The Hartree–Fock weight in 2-chlorothiophene, from energy moments

2-Chlorothiophene, C₄H₃ClS, is the planar ring S–C(Cl)–CH–CH–CH, numbered 1 to 5 in that order, with Cl6 on C2. The ring atoms lie on a circle in the yz plane, with z pointing from its centre to S1 and numbers increasing from +z towards +y, and outside bonds are radial. It has S1–C2 = 1.73, C2–C3 = 1.39, C3–C4 = 1.42, C4–C5 = 1.38, C5–S1 = 1.72, C2–Cl6 = 1.72 and C–H = 1.09 Å. Ĥ is the Coulomb Hamiltonian of 8 π electrons (52 more are frozen) in 6 orbitals: π₁² π₂² π₃² π₄² of Hartree–Fock (RHF) in cc-pVDZ, and the 2 virtual π combinations closest to the STO-3G space. Its rounded integrals define a finite-basis problem, not the continuum one. Energies are in mEh, with totals counted from E(RHF) = −1010.219 Eh. The Fock levels are π₁ −560, π₂ −484 (60% on Cl6), π₃ −354 (53% on S1), π₄ −326 (32% on C5), π₅ 198 (32% on C2) and π₆ 341 (39% on C4). Percentages are uncertified weights of orbitals on atoms and, below, of vectors in excitations i → a of the RHF determinant (only the largest are listed).

ψ is the lowest of 105 ¹A′ states (in Cs), with energy E₀. Bound w = |⟨Φ|ψ⟩|², for the RHF determinant Φ, from its Lanczos coefficients a_k (diagonal) and b_k, which encode its energy moments, and a sharp floor under the second level. Bounds are rounded outwards. Widths are taken from the printed bounds; other table entries, intermediate steps and diagnostics use unrounded values.

As exceptions, (V/D)², the share of the variance and the share of the slack come from the printed numbers.

The second ¹A′ level (56% π₃ → π₅), rounded down, is β = 242. A verified Cholesky factorization of Ĥ − β plus a rank-one term proves that only ψ lies below it (this step needs the whole matrix, and is not timed below). So w is Φ's whole weight below 242. These are the heaviest excitations in ψ, each with the norm V and mean energy D of its part of ĤΦ, and the first-order weight (V/D)² (all uncertified):
excitation | coupling V | energy D | (V/D)² | weight in ψ
π₄² → π₅² | 76 | 587 | 0.017 | 0.019
π₃ π₄ → π₅ π₆ | 73 | 807 | 0.0082 | 0.011
π₁ π₄ → π₅ π₆ | 67 | 1097 | 0.0037 | 0.0084
π₂ π₄ → π₅ π₆ | 40 | 1071 | 0.0014 | 0.0036
π₃² → π₆² | 50 | 1012 | 0.0024 | 0.0030

Their V² make up 55% of the variance, b₁² = 188.74². With a₁ = 0, Cantelli's inequality gives w ≥ 242²/(242² + 188.74²) ≈ 0.621. Next, a₂ = 802.61, so the Ritz values are 401.305 ∓ √(401.305² + 188.74²) = −42.17 and 844.78. As E₀ is below the first, averaging (Ĥ − 844.78)² in Φ gives w ≤ (188.74² + 844.78²)/886.95² ≈ 0.953 (Gauss). For the other side, the pivots of the Lanczos matrix minus β start from d₁ = −242, with d₂ = 802.61 − 242 + 188.74²/242 = 707.8. Closing the chain with a* = β + b₂²/d₂ = 242 + 306.74²/707.8 = 374.9 makes β an eigenvalue, with the levels −55.7, 242 and 991.2 (Gauss–Radau) and the lowest eigenvector (1, −0.2950, 0.2101). No spectrum with these moments has less weight below β (Chebyshev–Markov–Stieltjes), so w ≥ 1/(1 + 0.2950² + 0.2101²) ≈ 0.884.

Repeating this for 7 steps (0.2 ms to find a_k and b_k), the lowest levels also enclose E₀ (Lehmann, Ritz). The last column uses the uncertified w = 0.93637:
k | a_k | b_k | d_k | a* | E₀ ≥ | E₀ ≤ | w ≥ | w ≤ | width/(1 − w)
1 | 0 | 189 | −242 | 95 | −147.3 | 0 | 0.621 | 1 | 6.0
2 | 803 | 307 | 708 | 375 | −55.7 | −42.1 | 0.884 | 0.953 | 1.1
3 | 1217 | 503 | 842 | 543 | −48.3 | −46.0 | 0.925 | 0.941 | 0.25
4 | 1446 | 580 | 903 | 615 | −47.11 | −46.67 | 0.9339 | 0.9377 | 0.060
5 | 1487 | 549 | 873 | 588 | −46.890 | −46.808 | 0.93590 | 0.93675 | 0.013
6 | 1368 | 807 | 780 | 1077 | −46.863 | −46.835 | 0.93619 | 0.93652 | 0.0052
7 | 2056 | 801 | 979 | 897 | −46.8532 | −46.8455 | 0.93630 | 0.93642 | 0.0019

At k = 3, 71% of the slack is in the lower bound, whose spectrum puts 0.028 at 242. The true second level has 9.4×10⁻⁵, and the heaviest excited levels have 0.021 at 551 (41% π₄² → π₅²), 0.0085 at 704 (43% π₃ π₄ → π₅ π₆) and 0.0047 at 874 (15% π₁ π₃ → π₅²), uncertified. Lowering β to 98 or 11 would leave w ≥ 0.894 or 0.740. Knowing E₀ = −46.85 would give Eckart's w ≥ 242/288.85 ≈ 0.837, and Gordon's w ≤ 1/(1 + (46.85/188.74)²) ≈ 0.942, and then [0.9274, 0.9374] at k = 2, [0.9349, 0.9366] at k = 3 and [0.93609, 0.93643] at k = 4.